A donor near a hard surface in a strong magnetic field

A unit charge sits at the origin, and the electron is kept to −1 < z by a hard wall, with no image forces. In effective atomic units the nonrelativistic electron has H = ½(p + A)² − 5000 − 1/r, with A = 5000(−y, x, 0), so B = 10000, and the lowest Landau level is at 0. In the 3D continuum, enclose E, the second level with L_z = 0.

Bounds, including those on constants and percentages, are rounded outwards (lower ones down, upper ones up). Gaps and percentages come from the printed numbers.

The Landau level n costs 10000n. Let Vₙ(z) be the attraction's element between levels 0 and n. A unit charge at the origin has V₀ = √5000·g, with ζ = √5000·|z| and g = √π exp(ζ²) erfc ζ. That peaks at √(5000π) ≤ 125.4, where (Vₙ/V₀)² = 1/4, 9/64 and 25/256 for n = 1, 2, 3, and falls as 1/|z| − 0.0001/|z|³. On n ≥ 1, a computed matrix norm gives 1/r ≤ 1.61n√B, so the attraction uses at most 1.61/√10000 ≤ 0.017 of those levels' cost. Completing the square on them puts E between the second levels of the 1D wells V₀ and
  W = V₀ + Y/0.983,  Y = Σ Vₙχₙ over all n ≥ 1.
Freezing z gives χₙ = Vₙ/(10000n), and Schur's test allows the smoothed χₙ = (10000n + ½p_z²)⁻¹Vₙ, taken on the whole line. The table's Y is summed from unrounded Vₙ.
z | axial attraction | V₀ | V₁ | V₂ | frozen Y | smoothed Y
0 | ∞ | 125 | 62.7 | 47 | 0.69 | 0.35
0.0025 | 400 | 104 | 42.6 | 28 | 0.25 | 0.19
0.005 | 200 | 87.6 | 29.8 | 17 | 0.11 | 0.10
0.01 | 100 | 65.6 | 15.6 | 7.0 | 0.027 | 0.034
0.02 | 50.0 | 42.1 | 5.34 | 1.5 | 0.0030 | 0.0046
0.05 | 20.0 | 19.3 | 0.651 | 0.059 | 4.2e-5 | 5.6e-5
0.2 | 5.00 | 4.99 | 0.0123 | 9.0e-5 | 1.5e-8 | 1.5e-8

With fine steps, and χ₁ to χ_N smoothed and used in the trial f(z)(|0⟩ + Σχₙ|n⟩):
N | lower | upper | gap/binding | seconds
0 | −0.40186 | −0.40175 | 0.027% | 0.3
1 | −0.401851 | −0.401774 | 0.019% | 0.4
3 | −0.401849 | −0.401779 | 0.017% | 0.4
10 | −0.401848 | −0.401781 | 0.017% | 0.4
40 | −0.401848 | −0.401781 | 0.017% | 0.3
Relative gaps use the electron's binding energy at the best upper bound, 0.401781. The adiabatic approximation, which keeps V₀ alone, has its level between −0.401820 and −0.401754. So the fine steps account for a gap of at most 0.017%, and that approximation misses at most 0.024% of the binding.

The adiabatic state has ⟨V₀⟩ ≈ 0.821, ⟨z⟩ ≈ 1.8 and √⟨z²⟩ ≈ 2.11 (uncertified), and rms distance from the axis √(2/10000) ≈ 0.0141.

Varying the wall's z:
wall's z | lower | upper
1 | −0.0695843 | −0.0695747
0 | −0.124863 | −0.124842
−0.2 | −0.324402 | −0.324346
−0.5 | −0.377582 | −0.377519
−1 | −0.401848 | −0.401781
−2 | −0.436456 | −0.436380